Casimir bounds for spins 2 on a polyhedron of 4 triangles, 4 quadrilaterals and 4 pentagons

All 14 sites have spin s = 2. H = Σ J Sᵢ·Sⱼ over 24 bonds:
J = 2 on 4–12, 6–7, 12–13, 13–14
J = 1 on the path 1–2–…–6, the path 7–8–…–12, 1–12, 1–13, 2–8, 3–5, 3–7, 5–10, 6–9, 8–14, 9–14, 11–13
Bound E₀, the lowest of its 6.1×10⁹ energies, by splitting H into solvable pieces.

Bounds, including those in the coupled state's steps, are rounded outwards (lower ones down, upper ones up). Gaps, the slack and its shares come from the printed numbers.

If H is a sum of pieces, E₀ is at least the sum of their lowest eigenvalues. S(A) sums the spins on the sites A, so S(A)² = Σ s(s+1) + 2Σ Sᵢ·Sⱼ. Two such spins of sizes a and b, coupled to c (written a ⊗ b → c), have S(A)·S(B) = [c(c+1) − a(a+1) − b(b+1)]/2. Images are under the 4 symmetries generated by (1 11)(2 10)(3 5)(6 7)(8 9) and (3 8)(4 14)(5 9)(12 13).

Minimizing each bond, E₀ ≥ −20×2×(2 + 1) − 4×2×2×(2 + 1) = −168. That would need S₃·S(2,4,5,7) = −4×6 = −24, below its minimum −18.

A star is a site with some of its neighbours. A linear program shares the couplings among stars:
  0.5 S₁·S(2,12,13) ≥ −0.5×2×(6 + 1) = −7; likewise S₁₁·S(10,12,13)
  0.5 S₂·S(1,3,8) ≥ −0.5×2×(6 + 1) = −7; likewise S₁₀·S(5,9,11)
  0.5 S₃·S(2,4,5) ≥ −0.5×2×(6 + 1) = −7; likewise S₅·S(3,4,10), S₈·S(2,9,14) and S₉·S(8,10,14)
  S₆·S(5,7,9) ≥ −2×(6 + 1) = −14; likewise S₇·S(3,6,8)
  0.5 S₁₂·S(1,4,13) ≥ −0.5×2×(6 + 1) = −7; likewise S₁₂·S(4,11,13), S₁₃·S(1,12,14) and S₁₃·S(11,12,14)
  0.5 S₄·S(3,12) ≥ −0.5×2×(4 + 1) = −5; likewise S₄·S(5,12), S₁₄·S(8,13) and S₁₄·S(9,13)
Pairs in several pieces get their full J: 2×0.5 = 1 on 1–2, 1–12, 2–3, 3–4, 3–5; 4×0.5 = 2 on 4–12, 12–13; 2×1 = 2 on 6–7 (and pairs equivalent by symmetry). So E₀ ≥ −2×7 − 2×7 − 4×7 − 2×14 − 4×7 − 4×5 = −132. No weights do better: ⟨Sᵢ·Sⱼ⟩ = −6 on 1–2, 3–5, 4–12, 6–7, 8–9, 10–11, 13–14; −4 on 1–12, 1–13, 2–3, 2–8, 3–4, 3–7, 4–5, 5–6, 5–10, 6–9, 7–8, 8–14, 9–10, 9–14, 11–12, 11–13, 12–13 obeys all such inequalities at this energy. But it makes S(3,4,5)² = 18 + 2×(−2×4 − 6) = −10, below its minimum 0.

Adding triangles:
  S₂·S(1,3,8) ≥ −2×(6 + 1) = −14; likewise S₁₀·S(5,9,11)
  S₆·S(5,7,9) ≥ −2×(6 + 1) = −14; likewise S₇·S(3,6,8)
  0.5 S(1,12,13)² ≥ 0; likewise S(11,12,13)²
  0.5 S(3,4,5)² ≥ 0; likewise S(8,9,14)²
  2 S₄·S₁₂ ≥ −2×2×(2 + 1) = −12; likewise S₁₃·S₁₄
Pairs in several pieces get their full J: 2×1 = 2 on 6–7, 12–13 (and pairs equivalent by symmetry). Subtract the squares' s(s+1) terms, 6×6 = 36. So E₀ ≥ −2×14 − 2×14 − 2×12 − 36 = −116. Bicliques such as S(1,11)·S(12,13) gain nothing.

S(A)², S(B)² and S(A)·S(B) commute, so mixed pieces are solvable too, bonded or not:
  −0.25 S(1,12,13)·S(2,3,8) + 0.09 S(1,12,13)² + 0.125 S(2,3,8)² is least at 0 ⊗ 0 → 0: −0.25×0 + 0.09×0 + 0.125×0 = 0 [2 images]
  −0.25 S₃·S(1,2,8,12) + 0.125 S(1,2,8,12)² is least at 2 ⊗ 2 → 4: −0.25×4 + 0.125×6 = −0.25 [4 images]
  0.57 S(1,11)·S(12,13) + 0.82 S(12,13)² is least at 4 ⊗ 1 → 3: 0.57×(−5) + 0.82×2 = −1.21
  0.75 S₂·S(1,3,8) + 0.125 S(1,3,8)² is least at 2 ⊗ 6 → 4: 0.75×(−14) + 0.125×42 = −5.25 [2 images]
  S₄·S(3,5,12) + 0.25 S(3,5,12)² is least at 2 ⊗ 4 → 2: (−10) + 0.25×20 = −5 [2 images]
  S₆·S(5,7,9) ≥ −2×(6 + 1) = −14; likewise S₇·S(3,6,8)
  0.5 S₃·S₅ ≥ −0.5×2×(2 + 1) = −3; likewise S₈·S₉
  S₄·S₁₂ ≥ −2×(2 + 1) = −6; likewise S₁₃·S₁₄
Pairs in several pieces get their full J: 0.75 + 2×0.25 − 0.25 = 1 on 1–2, 2–3; 2×0.25 − 2×0.25 = 0 on 1–3, 3–8; 0.57 + 0.25 + 0.18 = 1 on 1–12; 0.25 − 0.25 = 0 on 2–12, 3–13; 2×0.5 = 1 on 3–5; 0.5 − 2×0.25 = 0 on 3–12; 2×1 = 2 on 4–12, 6–7; 1.64 + 2×0.18 = 2 on 12–13 (and pairs equivalent by symmetry). Subtract the squares' s(s+1) terms, 7.18×6 = 43.08. So E₀ ≥ −4×0.25 − 1.21 − 2×5.25 − 2×5 − 2×14 − 2×3 − 2×6 − 43.08 = −111.79.

Any state's mean energy bounds E₀ from above. A collinear state with 2, 4, 5, 7, 9, 11, 13 down frustrates 1–12, 4–5, 8–14, 11–13 and gives −4×8 − 16×4 + 4×4 = −80. In a coupled state Sᵢ acts as gᵢS(A) (projection theorem), with g = 1 at first. Joining A to B adds the energy K times the product S(A)·S(B), where K = Σ J gᵢgⱼ over the bonds between them:
  Align S(1,3,8) to 6: g = 1/3.
  Align S(4,13) to 4: g = 1/2.
  Align S(5,9,11) to 6: g = 1/3.
  Align S(12,14) to 4: g = 1/2.
  S(4,13) with S(12,14), 4 ⊗ 4 → 0: product (0 − 20 − 20)/2 = −20, K = 3×2×(1/2)×(1/2) = 1.5, energy −30.
  S(1,3,8) with S₂, 6 ⊗ 2 → 4: product (20 − 42 − 6)/2 = −14, K = 3×1×(1/3) = 1, energy −14; g scales by (42 − 14)/20 = 7/5 and −2/5.
  S(5,9,11) with S₁₀, 6 ⊗ 2 → 4: product (20 − 42 − 6)/2 = −14, K = 3×1×(1/3) = 1, energy −14; g scales by (42 − 14)/20 = 7/5 and −2/5.
  S(1,2,3,8) with S₆, 4 ⊗ 2 → 6: product (42 − 20 − 6)/2 = 8, K = 0, energy 0; g scales by (20 + 8)/42 = 2/3 and 1/3.
  S(1,2,3,6,8) with S₇, 6 ⊗ 2 → 4: product (20 − 42 − 6)/2 = −14, K = 2×1×(14/45) + 2×(1/3) = 58/45, energy −812/45; g scales by (42 − 14)/20 = 7/5 and −2/5.
  S(1,2,3,6,7,8) with S(5,9,10,11), 4 ⊗ 4 → 0: product (0 − 20 − 20)/2 = −20, K = 2×1×(98/225)×(7/15) + 2×1×(7/15)×(7/15) = 2842/3375, energy < −16.841.
So E₀ ≤ −30 − 2×14 − 812/45 − 16.841 < −92.885, with S = 0.

method | certified E₀ | relative gap to −96.721
24 bonds | ≥ −168.000 | 74%
+ 98 stars | ≥ −132.000 | 36%
+ 4 triangles | ≥ −116.000 | 20%
+ 5 bicliques | ≥ −116.000 | 20%
17 pieces as above | ≥ −111.790 | 16%
best mixed pieces found on pairs, ≤ 6 connected sites, stars or bicliques (0.5 s) | ≥ −107.662 | 11%
SDP, ⟨O†O⟩ ≥ 0 for O linear in the spins (32 moments, <0.1 s) | ≥ −123.326 | 28%
SDP, O quadratic (1179 moments, 1 s) | ≥ −98.578 | 1.9%
collinear | ≤ −80.000 | 17%
coupled | ≤ −92.885 | 4.0%
matrix-product state (80 multiplets kept, S = 0, 5 s) | ≤ −96.721 | 0

Uncertified ⟨Sᵢ·Sⱼ⟩, averaged over images, in the matrix-product state (coupled state in brackets): −4.97 (−4.67) on 1–2, −0.33 (0.00) on 1–12, −4.22 (−4.67) on 2–3, −1.02 (0.00) on 3–4, −4.11 (−4.07) on 3–5, −4.28 (−4.36) on 3–7, −5.26 (−5.00) on 4–12, −4.88 (−4.67) on 6–7, −4.18 (−5.00) on 12–13. The last split's slack, −96.721 + 111.79 = 15.069, divides among its pieces by how far their means in that state (from unrounded correlations) exceed their minima:
piece | mean | minimum | share with images
0.57 S(1,11)·S(12,13) + 0.82 S(12,13)² | 2.2 | −1.21 | 23%
−0.25 S₃·S(1,2,8,12) + 0.125 S(1,2,8,12)² | 0.45 | −0.25 | 19%
−0.25 S(1,12,13)·S(2,3,8) + 0.09 S(1,12,13)² + 0.125 S(2,3,8)² | 1.04 | 0 | 14%
S₄·S(3,5,12) + 0.25 S(3,5,12)² | −4.03 | −5 | 13%
0.5 S₃·S₅ | −2.06 | −3 | 12%
S₄·S₁₂ | −5.26 | −6 | 10%
S₆·S(5,7,9) | −13.44 | −14 | 7%
0.75 S₂·S(1,3,8) + 0.125 S(1,3,8)² | −5.10 | −5.25 | 2%